A relativistic kinetic energy with a quadratic-plus-quartic potential in three dimensions

(a) A particle in three dimensions has H = √(p² + M²) + V with M = 0 and V = 2r⁴ + 9r² (ħ = c = 1). Enclose its lowest energy E₀ with angular momentum ℓ = 2.
(b) As in (a), with V = 9r⁴ + 9r².

Bounds are rounded outwards (lower ones down, upper ones up), and Kato's constant is rounded down. Gaps and percentages come from the rounded numbers as printed.

(a) Writing ψ = r²Yf(r), with Y a spherical harmonic, makes f a radial function in 7 dimensions, on which |p| acts as it does there. As e^(−t|p|) preserves positivity, Barta's |p| ≥ (|p|φ)/φ holds for φ > 0. On the Poisson kernel b(b² + r²)^(−4), and on its integral over b, |p| acts as −∂/∂b.

Kato's inequality has the constant 8/π > 5/2 here, so |p| ≥ (5/2)/r. With U = V + (5/2)/r,
  r(U − 59/8) = 2r⁵ + 9r³ − 59r/8 + 5/2 = (r − 1/2)²(2r³ + 2r² + 21r/2 + 10) ≥ 0
so E₀ ≥ 59/8 > 7.37.

φ = (1/4 + r²)^(−3) gives |p| ≥ 3/(1/4 + r²). With U = V + 3/(1/4 + r²),
  (4r² + 1)(U − 25/3) = 8r⁶ + 38r⁴ − 73r²/3 + 11/3 = (r² − 3/10)²(8r² + 359/60) + (2209/60)(r² − 137/470)² ≥ 0
so E₀ ≥ 25/3 > 8.33.

φ = (4/9 + r²)^(−4) gives |p| ≥ (14/3 − 3r²/2)/(4/9 + r²). With U = V + (14/3 − 3r²/2)/(4/9 + r²),
  (9r² + 4)(U − 17/2) = 18r⁶ + 89r⁴ − 54r² + 8 = 18r²(r² − 1/3)² + 98(r² − 2/7)² + 3r⁴ ≥ 0
so E₀ ≥ 17/2 = 8.5.

Upper bound. The state f = e^(−a²r²/2) has ⟨H⟩ = 16a/(5√π) + 63/(2a⁴) + 63/(2a²). That is least near a = 3.44, and a = 7/2 gives E₀ ≤ 56/(5√π) + 72/343 + 18/7 < 9.11.

So 8.50 ≤ E₀ ≤ 9.11, a gap of 6.7% of the height above M + min V (9.09). Numerically (uncertified) E₀ ≈ 9.091. On the same scale the lower bounds 7.37, 8.33 and 8.50 miss it by 19%, 8.4% and 6.5%, and the upper by 0.21%.

(b) Kato's inequality has the constant 8/π > 5/2 here, so |p| ≥ (5/2)/r. With U = V + (5/2)/r,
  r(U − 23/3) = 9r⁵ + 9r³ − 23r/3 + 5/2 = (r − 1/2)²(9r³ + 9r² + 63r/4 + 113/96) + (1183/96)(r − 11/26)² ≥ 0
so E₀ ≥ 23/3 > 7.66.

φ = (1/4 + r²)^(−3) gives |p| ≥ 3/(1/4 + r²). With U = V + 3/(1/4 + r²),
  (4r² + 1)(U − 35/4) = 36r⁶ + 45r⁴ − 26r² + 13/4 = 36r²(r² − 1/4)² + 63(r² − 113/504)² + 335/4032 ≥ 0
so E₀ ≥ 35/4 = 8.75.

φ = (4/9 + r²)^(−4) gives |p| ≥ (14/3 − 3r²/2)/(4/9 + r²). With U = V + (14/3 − 3r²/2)/(4/9 + r²),
  (9r² + 4)(U − 357/40) = 81r⁶ + 117r⁴ − 2313r²/40 + 63/10 = 81r²(r² − 1/4)² + (315/2)(r² − 1/5)² + 9r²/80 ≥ 0
so E₀ ≥ 357/40 > 8.92.

Upper bound. The state f = e^(−a²r²/2) has ⟨H⟩ = 16a/(5√π) + 567/(4a⁴) + 63/(2a²). That is least near a = 3.83, and a = 4 gives E₀ ≤ 64/(5√π) + 567/1024 + 63/32 < 9.75.

So 8.92 ≤ E₀ ≤ 9.75, a gap of 8.5% of the height above M + min V (9.72). Numerically (uncertified) E₀ ≈ 9.719. On the same scale the lower bounds 7.66, 8.75 and 8.92 miss it by 21%, 10% and 8.2%, and the upper by 0.32%.